The best shape of cluster for the depleted Kondo model on the edge-centred cubic lattice at n = 1

Spin-½ electrons move on an infinite three-dimensional lattice with sites A, B, C and D in each cell. Each site i of kind B, C or D also has a localized spin ½, labelled i′. Each cell's bonds, with the far end's cell offset in brackets, are A–B, A–C, A–D, B–A(1,0,0), C–A(0,1,0), D–A(0,0,1). Coordination numbers are 6 for A, and 2 for B, C and D.

  H = −Σ_bonds t T_ij + Σ_sites J_K S_i·S_i′,

with T_ij = Σ_σ (c†_iσ c_jσ + h.c.) and S_i the spin at i. Here t = 1; J_K = 0 on A; J_K = −8 on B, C and D. There is n = 1 electron per site, and e is the ground-state energy per site.

Which of these clusters of five sites gives the highest lower bound on e? Sites are named by position, so B100 is site B of cell (1,0,0).
  (a) A000 B000 C000 A010 A100
  (b) A000 B000 C000 A010 B010
  (c) A000 B000 C000 D000 A001
  (d) B010 C100 A110 B110 C110

Bounds are rounded outwards (lower ones down, upper ones up), and a tiny safety margin can shift even round values. Gaps come from the printed numbers.

Averaging a ground state over the lattice's symmetries keeps its energy and gives equivalent terms equal means. The equivalent sites are B ~ C ~ D. So if a cluster operator h has the same total coefficient, for each type of term, as one cell of H, then 4e = ⟨h⟩, which is at least the lowest level λ of h over all sectors of particle number and Sᶻ. Particle–hole symmetry makes a chemical potential unnecessary. A cluster's means refer to the lowest state of h, or to a mixture if there are several. A cell has six bonds, so with the sites numbered as listed, equal weights are:
cluster | bonds | shape | weight of a bond | of a site (A, B)
(a) | 12 13 25 34 | path | 3/2 | 1/3, 3/2
(b) | 12 13 34 45 | path | 3/2 | 1/2, 1
(c) | 12 13 14 45 | tree | 3/2 | 1/2, 1
(d) | 13 23 34 35 | star | 3/2 | 1, 3/4

Upper bounds come from trial states. Uncorrelated sites, filled at random so as to minimize just the on-site terms, have energy −1.5. A Fermi sea among frozen local spins (a net spin of 0.62 per site) gives e ≤ −2.2991. Separate rods holding 3/4 of the bonds, in matrix-product states of bond dimension 50, give e ≤ −2.1575. A gap is the distance from a lower bound to −2.2991, relative to the energy −1.5 + 2.2991 = 0.7991 gained over the uncorrelated sites.

N lists the particle numbers in one optimal mixture, with uncertified probabilities.
cluster | equal weights | optimized weights | gap | N | seconds
(a) | −2.7307 | −2.7070 | 51% | 4 (0.248), 5 (0.505), 6 (0.247) | 0.2
(b) | −2.8812 | −2.7548 | 57% | 5 | 0.3
(c) | −2.8232 | −2.7051 | 51% | 5 | 0.4
(d) | −2.6834 | −2.6834 | 48% | 5 | 0.3

Cluster (d) is best either way. Reweighting helps (b) most, by 0.1264.

The weights of (b) round to
  h = −0.95(T_12 + T_45)/2 − 5.05(T_13 + T_34)/2 − 2.27(S_2·S_2′ + S_5·S_5′)/2 − 21.73 S_3·S_3′.
With 0, 1, 2, … electrons the lowest levels are about 0.00, −7.21, −9.71, −10.35, −10.85, −11.019, −10.85, −10.35, −9.71, −7.21, 0.00. The proved minimum gives e ≥ −11.0190/4 ≥ −2.7548.

The weights of (c) round to
  h = −2.17(T_12 + T_13)/2 − 2.6 T_14 − 1.23 T_45 − 5(S_2·S_2′ + S_3·S_3′)/2 − 19 S_4·S_4′.
The levels are about 0.00, −6.17, −8.91, −9.92, −10.50, −10.820, −10.50, −9.92, −8.91, −6.17, 0.00. The proved minimum gives e ≥ −10.8202/4 ≥ −2.7051.

For (d) the weights round to
  h = −6(T_13 + T_23 + T_34 + T_35)/4 − 24(S_1·S_1′ + S_2·S_2′ + S_4·S_4′ + S_5·S_5′)/4.
The levels are about 0.00, −3.84, −7.04, −8.43, −9.84, −10.733, −9.84, −8.43, −7.04, −3.84, 0.00. The proved minimum gives e ≥ −10.7335/4 ≥ −2.6834.

The gap 0.3843 of (d) splits among the terms of H by the difference of their uncertified means:
term | coefficient per site | mean in the bound | in the best trial state | part of the gap
T_ij | −1.5 | 0.9668 | 0.7322 | 0.352
S_i·S_i′ on B, C and D | −6 | 0.2055 | 0.2001 | 0.032

Two shapes can share H, each adding its own λ. Pairing (d) with (a) gives −2.6598, with (c) −2.6724 and with (b) −2.6775.

Result: −2.6598 ≤ e ≤ −2.2991, a gap of 45%. The lower bound comes from pairing (d) with (a), by a separate certificate that is not shown.

With J_K set to zero, the optimized bounds become (a) −2.0001, (b) −2.0001, (c) −1.7321 and (d) −1.5001, so the lead is unchanged.